Frustrating spins 1/2 on a chain of three edge-sharing tetrahedra

All 8 sites have spin s = 1/2. H = Σ J Sᵢ·Sⱼ over 16 bonds:
J = 4 on 1–2, 2–3, 2–4, 5–7, 6–7, 7–8
J = −1 on 3–5, 3–6, 4–5, 4–6
J = x on 1–3, 1–4, 3–4, 5–6, 5–8, 6–8
As x rises from 0, bound the first point x* at which the ground state's total spin changes.

Bounds are rounded outwards (lower ones down, upper ones up), and the intercepts and slopes of the states' lines are rounded up. Percentages come from the printed bounds.

Write H = A + xB. For x ≤ 0, Lieb–Mattis applies to the sublattices {1,3,4,5,6,8} and {2,7}, of spins 6×1/2 = 3 and 2×1/2 = 1, so S = 2. Let E be the lowest energy with S = 2, and F that of the other 4 sectors. Certified diagonalization (<0.1 s) gives, at x = 0:
S | multiplets | energy ≥ | slope ⟨B⟩ ≤
0 | 14 | −8.747 | 1.393
1 | 28 | −9.726 | 1.235
2 | 20 | −10.751 | 1.497
3 | 7 | −3.001 | 1.501
4 | 1 | 4.999 | 1.501

Split B into solvable pieces, with S(…) summing spins:
  0.5 S(1,3,4)² ≥ 0.5×(1/2)×(3/2) = 0.375; likewise S(5,6,8)²
Subtract the squares' s(s+1) terms, 3×0.75 = 2.25. So B ≥ 2×0.375 − 2.25 = −1.5. By Weyl, F ≥ −9.726 − 1.5x while E's state at x = 0 gives E ≤ −10.75 + 1.497x, so x* ≥ 1.024/2.997 ≥ 0.341.

E and F are concave, so they lie above their chords and below their states' lines ⟨A⟩ + x⟨B⟩. The spin holds while one of E's lines is under F's chords, and has changed once one of F's lines is under E's chords. A coarse scan first finds the spin changed at x = 1.5, so start there.
x = 1.5: E ≥ −8.508 with line −10.746 + 1.493x, and F ≥ −8.527 (S = 0) with line −6.525 − 1.334x.
  −10.746 + 1.493x minus F's chord is −1.02 at 0 and 0.0205 at 1.5, so x* ≥ 1.5×1.02/1.0405 ≥ 1.470.
  −6.525 − 1.334x minus E's chord is 4.226 at 0 and −0.018 at 1.5, so x* ≤ 1.5×4.226/4.244 ≤ 1.494.
x = 1.48: E ≥ −8.5371 with line −10.7467 + 1.4931x, and F ≥ −8.5004 (S = 0) with line −6.5368 − 1.3266x.
  [0, 1.48] is safe: at worst, at 1.48, −8.536 < −8.501.
  −10.7467 + 1.4931x minus F's chord is −0.036512 at 1.48 and 0.01995 at 1.5, so x* ≥ 1.48 + 0.02×0.036512/0.056462 ≥ 1.4929.
  −6.5368 − 1.3266x minus E's chord is 0.036932 at 1.48 and −0.0187 at 1.5, so x* ≤ 1.48 + 0.02×0.036932/0.055632 ≤ 1.4933.

So 1.4929 ≤ x* ≤ 1.4933. The width is 0.027% of the lower end, and Weyl's bound reached 23% of that end. To first order in x, S = 1 would cross at (−9.726 + 10.751)/(1.497 − 1.235) ≈ 3.91. Classical spins start to cant near 1.33. Further diagonalization finds a ground state with S = 0 at x = 1.5, 2, 3, 5 and 10.